Choosing moments to bound the energy of a C₁₀H₁₀ non-Kekulé diradical with one triangle in the Pariser–Parr–Pople model

The molecule is C₁₀H₁₀, with the SMILES [CH2]C(=C)C=C([CH2])C1=CC1=C. Its 10 carbons, numbered in that order, have one π orbital each, and the 10 bonds are 1–2–3, 4–5–6, 7–8–9–10, 2–4, 5–7 and 7–9. The Hamiltonian is H = −t Σ hᵢⱼ + U Σ nᵢ↑nᵢ↓ + Σ Vᵢⱼ(nᵢ − 1)(nⱼ − 1), where hᵢⱼ = Σσ (c†ᵢσ cⱼσ + h.c.) hops along a bond. Here t = 2.4 eV and U = 11.26 eV. The geometry is idealized as flat, with bonds of 1.4 Å, regular rings, radial bonds from the rings and 120° angles in the chains; 1–2–4–5, 2–4–5–7 and 4–5–7–9 are trans. The last sum has each pair of atoms once. At r Å apart, Vᵢⱼ is Ohno's form U/√(1 + (Ur/14.4)²) rounded to 0.01 eV, which at the shortest distances gives 7.59 eV at 1.40 Å, 5.25 eV at 2.425 Å and 4.81 eV at 2.705 Å.

E₀ is the lowest energy of this finite lattice model with 10 π electrons. Which of 10 families of constraints raise a lower bound on it most cheaply?

Bounds are rounded outwards (lower ones down, upper ones up). Unless stated otherwise, gaps and percentages come from the printed numbers.

The Hückel levels are −5.763, −4.432, −2.926, −0.690, 0 (twice), 1.688, 3.309, 3.837 and 4.979 eV, so 10 free electrons leave an open shell, with two in the two orbitals at 0 eV, at a total of −27.62 eV. With the interaction, the best determinant found, with Sᶻ = 1, gives E₀ ≤ −18.411 eV, and a Lanczos vector of spin 1 over 63,504 determinants gives E₀ ≤ −19.480 eV. Their difference, 1.069 eV, serves as the correlation energy.

A ground state makes the matrix ⟨A†B⟩ positive semidefinite for A, B in any list of operators, and has ⟨A†(Σnᵢ − 10)⟩ = 0, so the least ⟨H⟩ under these conditions is a lower bound. The first list has 1, cᵢσ, nᵢ, nᵢ↑nᵢ↓, cᵢ↑cᵢ↓, the spins Sᵢ and their adjoints. Averaging over spin rotations leaves 335 unknown moments, and the bound is −26.874 eV. No state has the optimal moments found. They make atom 2 empty, single and double with probabilities p₀ = 0.000, p₁ = 1.000 and p₂ = 0.000, for which Cauchy–Schwarz limits √(⟨h₁₂⟩² + ⟨h₂₃⟩² + ⟨h₂₄⟩²) to √(8p₁)(√p₀ + √p₂) = 0.00, yet they have √(1.219² + 1.219² + 0.974²) = 1.98.

At atom 2 the equations of motion are
  [c₂↑, H] = −2.4c₁↑ − 2.4c₃↑ − 2.4c₄↑ + 11.26n₂↓c₂↑ + φc₂↑,
  [n₂↓c₂↑, H] = 11.26n₂↓c₂↑ + φn₂↓c₂↑ − 2.4(n₂↓c₁↑ − S⁻₂c₁↓ + c†₁↓c₂↑c₂↓) − 2.4(n₂↓c₃↑ − S⁻₂c₃↓ + c†₃↓c₂↑c₂↓) − 2.4(n₂↓c₄↑ − S⁻₂c₄↓ + c†₄↓c₂↑c₂↓),
where φ = 7.59(n₁ − 1) + 7.59(n₃ − 1) + 7.59(n₄ − 1) + 5.25(n₅ − 1) + … is the potential of the other atoms.
They suggest some of these 10 candidates, each taken together with adjoints, spin-rotated images and i ↔ j:
- Hubbard operators: nᵢ↓cᵢ↑ on the 10 atoms
- bond hops: c†ᵢσ cⱼσ′ on the 10 bonds
- bond pairs: cᵢσ cⱼσ′ on the 10 bonds
- spin-dressed electrons: Sᶻᵢcⱼ↑ + S⁻ᵢcⱼ↓ on the 10 bonds
- pair-dressed holes: c†ⱼ↓cᵢ↑cᵢ↓ on the 10 bonds
- exchange operators: Sᵢ·Sⱼ on the 10 bonds
- distant spin dressings: Sᶻᵢcₖ↑ + S⁻ᵢcₖ↓ on the 11 pairs i, k two bonds apart
- distant charge dressings: nᵢcₖ↑ on the 11 pairs i, k two bonds apart
- two-site density matrices: ρ ⪰ 0 on the 10 bonds
- stationarity conditions: ⟨[H, A†B]⟩ = 0, true of any eigenstate, for A and B of the form cᵢ↑ or nᵢ↓cᵢ↑

Each round tries every candidate left. The table gives the share of the remaining gap that it closes, and in brackets the moments that it adds. Of those that close at least 2% and a third of the round's largest share, the best per added moment is kept. A row ends when its family is kept. We stop after six rounds. Figures for sets whose bounds aren't printed use unrounded values.

candidate | round 1 | round 2 | round 3 | round 4 | round 5 | round 6
Hubbard operators | 53% (135) | 40% (105)
bond hops | 80% (420) | 75% (400) | 63% (400)
bond pairs | 40% (190) | 20% (170) | 3% (170) | 14% (139) | 13% (139)
spin-dressed electrons | 0% (356) | 35% (326) | 31% (480) | 47% (441)
pair-dressed holes | 32% (332) | 16% (312) | 5% (472) | 3% (441) | 25% (700) | 16% (678)
exchange operators | 0% (202) | 0.5% (202) | <0.1% (202) | 1% (292) | 1% (261) | 1% (261)
distant spin dressings | 0% (412) | 6% (412) | 18% (543) | 22% (499) | 18% (817) | 21% (817)
distant charge dressings | 2% (408) | 1% (408) | 30% (539) | 7% (495) | 6% (855) | 5% (855)
two-site density matrices | 28% (30)
stationarity conditions | 0% (180) | 0% (180) | 0% (180) | 1% (170) | 0.3% (170) | 0.3% (170)

round | added | moments | largest block | seconds for the kept set | E₀ ≥ | gap/correlation energy
1 | two-site density matrices | 365 | 20 | 0.3 | −24.810 | 499%
2 | Hubbard operators | 470 | 20 | 0.5 | −22.695 | 301%
3 | bond hops | 870 | 40 | 1.4 | −20.660 | 110%
4 | spin-dressed electrons | 1311 | 40 | 2.7 | −20.110 | 59%
5 | bond pairs | 1450 | 40 | 3.1 | −20.027 | 51%
6 | distant spin dressings | 2267 | 62 | 9.6 | −19.913 | 41%

The spin-dressed electrons work together with the two-site density matrices: they raise the bound by under 0.001 eV in round 1, but by 1.882 eV in round 2. Once the bond hops are in, the gain from distant charge dressings falls from 0.953 eV to 0.078 eV. Leaving one family out of the final set multiplies its gap by 1.05 (two-site density matrices), 1.17 (Hubbard operators), 4.6 (bond hops), 1.92 (spin-dressed electrons), 1.19 (bond pairs) and 1.26 (distant spin dressings).

Here are some uncertified moments of the optima found, beside the trial state's. Some spin correlations are left out.

moment | round 1 | round 2 | round 6 | trial state
⟨n₁⟩ | 1.015 | 1.003 | 0.999 | 0.997
⟨n₂⟩ | 0.996 | 1.001 | 1.001 | 1.001
⟨n₃⟩ | 1.013 | 1.003 | 0.998 | 0.997
⟨n₄⟩ | 1.003 | 1.014 | 1.003 | 0.998
⟨n₅⟩ | 1.022 | 1.042 | 1.033 | 1.021
⟨n₁↑n₁↓⟩ | 0.056 | 0.073 | 0.095 | 0.095
⟨n₂↑n₂↓⟩ | 0.071 | 0.204 | 0.206 | 0.205
⟨n₃↑n₃↓⟩ | 0.057 | 0.080 | 0.100 | 0.100
⟨n₄↑n₄↓⟩ | 0.044 | 0.159 | 0.156 | 0.145
⟨n₅↑n₅↓⟩ | 0.087 | 0.237 | 0.225 | 0.212
⟨h₁₂⟩ | 1.159 | 1.166 | 1.123 | 1.141
⟨h₂₃⟩ | 1.174 | 1.203 | 1.141 | 1.164
⟨h₂₄⟩ | 1.074 | 0.983 | 0.990 | 0.917
⟨h₄₅⟩ | 1.076 | 1.150 | 1.094 | 1.039
⟨h₅₆⟩ | 1.179 | 1.260 | 1.276 | 1.368
⟨S₁·S₂⟩ | – | – | −0.222 | −0.228
⟨S₂·S₃⟩ | – | – | −0.223 | −0.232
⟨S₂·S₄⟩ | – | – | −0.158 | −0.146
⟨S₄·S₅⟩ | – | – | −0.186 | −0.181

The mean occupations per one-electron orbital, each rounded on its own, are:

level | round 1 | round 2 | round 6 | trial state
−5.763 | 1.992 | 1.996 | 1.970 | 1.973
−4.432 | 1.993 | 1.989 | 1.960 | 1.956
−2.926 | 1.930 | 1.975 | 1.941 | 1.917
−0.690 | 1.717 | 1.671 | 1.794 | 1.831
0.000 | 1.130 | 1.060 | 1.022 | 1.000
1.688 | 0.063 | 0.151 | 0.105 | 0.115
3.309 | 0.033 | 0.062 | 0.093 | 0.085
3.837 | 0.008 | 0.028 | 0.059 | 0.083
4.979 | 0.004 | 0.008 | 0.033 | 0.040

With the multipliers checked in interval arithmetic, the families kept give −19.913 ≤ E₀ ≤ −19.480 eV. For the plain Hubbard model on the same graph, in units of t, here is the bracket with the first list and Hubbard operators, and the share of it that one more family closes.

model | Hubbard, U = 1t | Hubbard, U = 2t | Hubbard, U = 4t
E₀ ≤ | −9.388 | −7.652 | −5.241
E₀ ≥ | −9.692 | −8.313 | −6.382
bond hops | 10% | 22% | 27%
bond pairs | 0% | 0% | 2%
spin-dressed electrons | 71% | 69% | 67%
pair-dressed holes | 14% | 13% | 10%
exchange operators | 0% | 0% | 0%
distant spin dressings | 56% | 42% | 28%
distant charge dressings | 16% | 8% | 4%
two-site density matrices | 1% | 2% | 3%
stationarity conditions | 0.2% | 0.1% | <0.1%